Magnetization steps of spins 5/2 on a sawtooth ring of 3 triangles

All 6 sites have spin s = 5/2. H = Σ J Sᵢ·Sⱼ over 9 bonds:
J = 1 on 1–2, 1–3, 1–5, 1–6, 2–3, 3–4, 3–5, 4–5, 5–6
Bound the lowest energy E(S) of each total spin. With M the total Sᶻ, which M are provably the ground state's in H − hM?

Bounds on E(S) are rounded outwards (lower ones down, upper ones up), and the largest ε is rounded up. Gaps, steps and percentages come from the printed numbers.

The polarized state has E(15) = 9×6.25 = 56.25. A magnon Σ uᵢS⁻ᵢ lowers this by ε if εuᵢ = Σⱼ J sⱼ(uᵢ − uⱼ). Here Σⱼ J sⱼ is 10 on {1,3,5} and 5 on {2,4,6}, which leads to ε(ε − 10)(ε² − (35/2)ε + 225/4)² = 0. The largest ε is the top root of ε² − (35/2)ε + 225/4, just under 13.257 (2-fold). With each spin split into 2s spins 1/2, magnons are bosons whose hard cores and SᶻSᶻ repulsion (J > 0) only raise the energy, so E(15 − k) ≥ 56.25 − 13.257k, and ε is the saturation field.

For S = 6, split H − 3M into solvable pieces, whose minima add up to a lower bound. S(A) sums the spins on the sites A. M′ is a piece's own M:
  0.5 S(1,2,3)² − 1.5M′ is least at spin 1/2: 0.5×0.75 − 1.5×(1/2) = −0.375; likewise S(1,5,6)² and S(3,4,5)²
The pieces' fields total 2×1.5 = 3 on 1, 3, 5; 1.5 on 2, 4, 6. The field missing on single spins costs at most 3×1.5×(5/2) = 11.25. Subtract the squares' s(s+1) terms, 39.375. The sum is −3×0.375 − 11.25 − 39.375 = −51.75, so at M = S, E(S) ≥ −51.75 + 3S.

A moment bound minimizes ⟨H⟩ requiring only ⟨O†O⟩ ≥ 0 for spin polynomials O of a given degree (at degree 3, scalars and vectors on connected sites), and that S² acts as S(S+1) in the moments used. From degree 2 it also uses two facts about a sector's lowest state: ⟨[H, Sᵢ·Sⱼ×Sₖ]⟩ = 0, and ⟨[O, [H, O]]⟩ ≥ 0 for O = Σ c Sᵢ·Sⱼ. At S = 6 the sizes are 4 (<0.1 s), 30 (<0.1 s) and 119 (0.1 s) moments. Certified bounds on E(S), with the pieces retuned for each S:
S | multiplets | magnons ≥ | pieces ≥ | degree 1 ≥ | degree 2 ≥ | degree 3 ≥ | trial ≤
14 | 5 | 42.993 | 41.250 | 33.161 | 42.950 | 42.993 | 42.994
13 | 15 | 29.736 | 27.250 | 21.371 | 30.683 | 30.757 | 30.776
12 | 35 | 16.479 | 14.250 | 10.627 | 19.452 | 19.558 | 19.593
11 | 70 | 3.222 | 3.250 | 0.932 | 9.259 | 9.404 | 9.475
10 | 126 | −10.035 | −6.750 | −7.708 | 0.108 | 0.302 | 0.405
9 | 204 | −23.292 | −15.750 | −15.290 | −7.998 | −7.745 | −7.611
8 | 300 | −36.549 | −22.750 | −21.810 | −15.056 | −14.733 | −14.544
7 | 405 | −49.806 | −28.594 | −27.263 | −21.062 | −20.654 | −20.410
6 | 505 | −63.063 | −33.750 | −31.648 | −25.970 | −25.488 | −25.204
5 | 581 | −76.320 | −36.750 | −34.972 | −29.750 | −29.231 | −28.909
4 | 609 | −89.577 | −38.250 | −37.260 | −32.457 | −31.897 | −31.551
3 | 575 | −102.834 | −38.250 | −38.596 | −34.125 | −33.521 | −33.166
2 | 475 | −116.091 | −38.250 | −39.188 | −34.821 | −34.207 | −33.848
1 | 315 | −129.348 | −38.250 | −39.356 | −34.731 | −34.292 | −34.015
0 | 111 | −142.605 | −38.250 | −39.376 | −34.451 | −34.222 | −34.208
At S = 0 the degree 3 minimization didn't converge, so that bound holds but may be needlessly low.

Relative to the spectrum's width, about 56.25 + 34.208 = 90.458, the worst gaps to the trial energies are 120% for magnons (at S = 0), 9.4% for pieces (at S = 6), 11% for degree 1 (at S = 14), 1.1% for degree 2 (at S = 2) and 0.40% for degree 3 (at S = 2).

M = S is lowest wherever its trial energy − hS is below the lower bound − hS′ of every other spin S′. That proves these steps below saturation:
  M = 3 between h = −33.166 + 34.207 = 1.041 and −31.897 + 33.166 = 1.269
  M = 4 between h = −31.551 + 33.521 = 1.97 and −29.231 + 31.551 = 2.32
  M = 5 between h = −28.909 + 31.897 = 2.988 and −25.488 + 28.909 = 3.421
  M = 6 between h = −25.204 + 29.231 = 4.027 and −20.654 + 25.204 = 4.55
  M = 7 between h = −20.41 + 25.488 = 5.078 and −14.733 + 20.41 = 5.677
  M = 8 between h = −14.544 + 20.654 = 6.11 and −7.745 + 14.544 = 6.799
  M = 9 between h = −7.611 + 14.733 = 7.122 and 0.302 + 7.611 = 7.913
  M = 10 between h = 0.405 + 7.745 = 8.15 and 9.404 − 0.405 = 8.999
  M = 11 between h = 9.475 − 0.302 = 9.173 and 19.558 − 9.475 = 10.083
  M = 12 between h = 19.593 − 9.404 = 10.189 and 30.757 − 19.593 = 11.164
  M = 13 between h = 30.776 − 19.558 = 11.218 and 42.993 − 30.776 = 12.217
  M = 14 between h = 42.994 − 30.757 = 12.237 and 56.25 − 42.994 = 13.256
The widest of these, at 14/15 of the full M, spans 7.7% of the saturation field. The table leaves M = 0, 1 and 2 undecided.